A donor in a prolate valley and a parabolic well

The masses along x, y and z are 1, 1 and 5. In effective atomic units H = ½p_x² + ½p_y² + 0.1p_z² + 0.001z² − 1/r. Enclose E, the second level with L_z = m = 0 and even parity under z → −z, in the 3D continuum.

Bounds are rounded outwards (lower ones down, upper ones up). Gaps and percentages come from the printed numbers.

Without the attraction the spectrum starts at E₀ = 0.01, the zero-point energy of the well.

Lowering every inverse mass to 0.2 and dropping the harmonic term leaves a Coulomb level with n = 2, so E ≥ −1/(2·0.2·2²) ≥ −0.6250.

To prove E ≥ ε, show that H − ε has at most one negative eigenvalue. For a share t of the kinetic energy, write H − ε = [t(p² + λ²)/2 − 1/r] + W. The bracket is diagonal in the Sturmians, which are Coulomb functions with the common exponent λ and ⟨1/r⟩ = 1. Its entries are tλn − 1, with n = radial nodes + ℓ + 1, so only the first few are negative. W is a sum of squares ‖Xψ‖². Projecting each Xψ on a few Sturmians can only lower it, and leaves a finite matrix (Bazley–Fox).

Take t = 0.2, λ = 1.9 and ε = −0.3611, so that W = 0.4(p_x² + p_y²) + 0.001z² + 0.0001. Drop the last term, which is positive. Let c₁ to c₈ be ψ's coefficients on (nℓ) = 1s, 2s, 3s, 3d, 4s, 4d, 5s, 5d. The bracket is nonnegative on all others, and on these it gives
  −0.62c₁² − 0.24c₂² + 0.14c₃² + 0.14c₄² + 0.52c₅² + 0.52c₆² + 0.9c₇² + 0.9c₈².
Projected on n ≤ 3, the term in p_x² + p_y² adds
  0.4560(c₁ + (√2/3)c₂ − (√3/3)c₃ + (√6/3)c₄ − (1/3)c₅ + (1/3)c₆)²
  + 0.5067(c₂ − (√2/2)c₅ + (√2/2)c₆)².
The term in z² adds
  1.458e-4(c₁ − (3√2/2)c₂ + √3 c₃ + √6 c₄ − (1/2)c₅ − c₆)²
  + 3.645e-4(c₂ − √6 c₃ − (4√3/5)c₄ + 2.121c₅ + 2.546c₆ − 0.6325c₇ − 1.058c₈)².
The sum has the diagonal −0.164, 0.369, 0.295, 0.446, 0.826, 0.827, 0.900, 0.900. Eliminating c₈ down to c₁ gives the pivots 0.900, 0.900, 0.827, 0.715, 0.418, 0.191, 0.023, −0.542. With only one negative pivot, E ≥ −0.3611.

Now every square is projected on n ≤ N + 1 and ℓ ≤ max ℓ + 1. The upper bound is Rayleigh–Ritz's on n ≤ N, with its own λ, and both are checked in interval arithmetic.
N | max ℓ | functions | λ | t | lower | upper | gap/binding | seconds, given λ
2 | 1 | 2 | 1.9 | 0.2 | −0.37 | −0.163 | 0.89 | 0.04
3 | 2 | 4 | 1.8 | 0.2 | −0.34 | −0.180 | 0.69 | 0.04
5 | 4 | 9 | 1.5 | 0.2 | −0.257 | −0.211 | 0.20 | 0.04
7 | 6 | 16 | 1.5 | 0.2 | −0.2319 | −0.2192 | 0.055 | 0.04
10 | 9 | 30 | 2 | 0.11 | −0.2247 | −0.22160 | 0.013 | 0.06
14 | 13 | 56 | 2.5 | 0.073 | −0.22266 | −0.221887 | 0.0033 | 0.06
20 | 17 | 108 | 3 | 0.051 | −0.22215 | −0.221939 | 9.1e-4 | 0.07
28 | 21 | 198 | 4 | 0.028 | −0.222005 | −0.2219454 | 2.6e-4 | 0.1
40 | 27 | 378 | 5 | 0.018 | −0.221963 | −0.2219467 | 7.0e-5 | 0.3
55 | 35 | 684 | 6 | 0.012 | −0.2219522 | −0.2219469 | 2.3e-5 | 0.9
The binding energy obeys 0.2319469 ≤ E₀ − E ≤ 0.2319522, and relative gaps use its lower end. The earlier lower bounds fall short of the best upper one by 174% (heaviest mass) and 60% (the worked projection).

At N = 28 and ε = −0.222005, W = 0.486(p_x² + p_y²) + 0.086|p_z − 0.1iz|² + 0.00014z² + 0.006605. Without the term in p_x² + p_y², the bound is −2.5; without |p_z − 0.1iz|², the bound is −0.47; without z², the bound is −0.22249.

Keeping only the lowest angular momenta, at N = 28 and the same λ, with t searched afresh:
max ℓ | its weight in ψ at N = 55 (uncertified) | lower | upper
0 | 0.8553 | −0.42 | −0.163
2 | 0.1174 | −0.280 | −0.206
4 | 0.0231 | −0.2270 | −0.2186
6 | 0.0036 | −0.22264 | −0.22139
8 | 5.1e-4 | −0.22209 | −0.221861

The best Ritz function's moments (uncertified) are ⟨1/r⟩ ≈ 0.458, ⟨x² + y²⟩ ≈ 8.71, ⟨z²⟩ ≈ 3.45, ⟨p_x² + p_y²⟩ ≈ 0.279 and ⟨p_z²⟩ ≈ 0.926.

Other levels, bounded the same way:
sector | level | lower | upper | level − E ≥ | ≤
m = 1, even in z | 1 | −0.15987 | −0.15986 | 0.06207 | 0.06210
m = 2, even in z | 1 | −0.06221 | −0.06220 | 0.15973 | 0.15976
m = 0, even in z | 1 | −0.79094 | −0.79092 | −0.56900 | −0.56896

Varying the coefficient of z²:
coefficient of z² | E₀ | binding at least | at most
0.00016 | 0.004 | 0.22891 | 0.22893
0.00064 | 0.008 | 0.23120 | 0.23122
0.001 | 0.01 | 0.23194 | 0.23196
0.00256 | 0.016 | 0.23278 | 0.23280